Closed-form bounds for 1,3,5-triphenylbenzene in the Hubbard model

The molecule is C₂₄H₁₈, with the SMILES c1ccc(-c2cc(-c3ccccc3)cc(-c3ccccc3)c2)cc1. Its 24 carbons, numbered in that order, have one π orbital each, and the 27 bonds are 1–2–…–13, 14–15–…–21, 23–24, 1–24, 4–23, 5–22, 7–14, 8–13, 15–22 and 16–21. The Hamiltonian is H = −t Σ hᵢⱼ + U Σ nᵢ↑nᵢ↓, where hᵢⱼ = Σσ (c†ᵢσ cⱼσ + h.c.) hops along a bond. Here t = 1 and U = 6, so energies are in units of t.

We bracket E₀, the lowest energy of this finite lattice model with 24 π electrons, from the bond graph and its spectrum. Working figures are rounded, while bounds come from interval arithmetic.

Bounds are rounded outwards (lower ones down, upper ones up), and working figures to the nearest. Gaps and percentages come from the printed bounds.

The graph is bipartite, with the 12 atoms 1, 3, 5, 7, 9, 11, 13, 15, 17, 19, 21 and 23 on one sublattice and 12 on the other, so by Lieb's theorem the ground state has spin 0. Its adjacency matrix A has no zero eigenvalues, and the eigenvalues are ±x, where y = x² solves y¹² − 27y¹¹ + 315y¹⁰ − … + 256 = 0. So x = 2.41987, 2.13578 (twice), 1.82254, 1.41421 (twice), 1 (three times), 0.90697 and 0.66215 (twice). Dropping the repulsion gives E₀ ≥ −2Σx ≥ −33.148.

At half filling the repulsion equals 3Σ(nᵢ − 1)². Give each atom all of its repulsion and half of each hop. Its d neighbours act as one orbital with hopping √d/2, so that star's lowest energy is 1.5 − √(2.25 + d). With 18 of degree 2 and six of degree 3, E₀ ≥ −18×0.5616 − 6×0.7913 = −14.8566.

Langer and Mattis's bound splits H − 36 by spin, into two copies of Tσ + 1.5Σsᵢ(nᵢσ − ½), where Tσ is one spin's hopping and sᵢ = 2nᵢ,−σ − 1 = ±1 is conserved. With s the diagonal matrix of those signs, each is at least −½tr√(A² + 2.25 − 1.5(As + sA)). Changing sign on one sublattice reverses only the last term, so by concavity it can be dropped:
E₀ ≥ 36 − tr√(A² + 2.25) ≈ 36 − 2(2.8471 + 2×2.6099 + 2.3604 + 2×2.0616 + 3×1.8028 + 1.7529 + 2×1.6396) = −13.9820, and the certified bound is E₀ ≥ −13.982.

For upper bounds, let the two spins fill the negative levels of −A with opposite staggered potentials ±Δ. At Δ = 2.6, with ω = √(x² + Δ²), each eigenvalue ±x contributes −x²/ω to the hopping energy and Δ/ω to the total staggered moment.

x | eigenvalues | ω | x²/ω | Δ/ω
2.41987 | 2 | 3.5519 | 1.6486 | 0.7320
2.13578 | 4 | 3.3648 | 1.3557 | 0.7727
1.82254 | 2 | 3.1752 | 1.0461 | 0.8188
1.41421 | 4 | 2.9597 | 0.6757 | 0.8785
1.00000 | 6 | 2.7857 | 0.3590 | 0.9333
0.90697 | 2 | 2.7537 | 0.2987 | 0.9442
0.66215 | 4 | 2.6830 | 0.1634 | 0.9691

The hopping energy is −16.9200, and the moment per atom is m = 0.87796. Each atom's double occupancy is (1 − mᵢ²)/4, and uneven moments only lower the total, so this spin-density wave's repulsion is at most 36(1 − m²) ≈ 8.2507, and E₀ ≤ −8.669. A self-consistent unrestricted determinant reaches −8.684, with |n↑ − n↓| = 0.89 (1, 2, 3, 6, 9, 10, 11, 12, 13, 14, 17, 18, 19, 20, 21, 22, 23, 24) and 0.84 (4, 5, 7, 8, 15, 16) on the atoms in brackets.

A product of singlets puts the six-electron ground state on the hexagons {1, 2, 3, 4, 23, 24}, {5, 6, 7, 14, 15, 22}, {8, 9, 10, 11, 12, 13} and {16, 17, 18, 19, 20, 21} (at most −2.6485 each). The other three bonds average to zero, so E₀ ≤ −10.593.

With the product of singlets, −13.982 ≤ E₀ ≤ −10.593, a gap of 32% of that state's binding energy from separate atoms. Redoing the closed-form constructions at other U, with Δ retuned (to 0, the free determinant, for U ≤ 2), gives:

U | E₀ ≥ | ≤ spin-density wave | ≤ product of singlets | gap to the best of these
0.5 | −30.310 | −30.147 | −29.100 | 0.54%
1 | −27.789 | −27.147 | −26.404 | 2.4%
2 | −23.595 | −21.147 | −21.637 | 9.0%
4 | −17.739 | −12.482 | −14.674 | 21%
8 | −11.429 | −6.606 | −8.192 | 40%
16 | −6.410 | −3.356 | −4.241 | 51%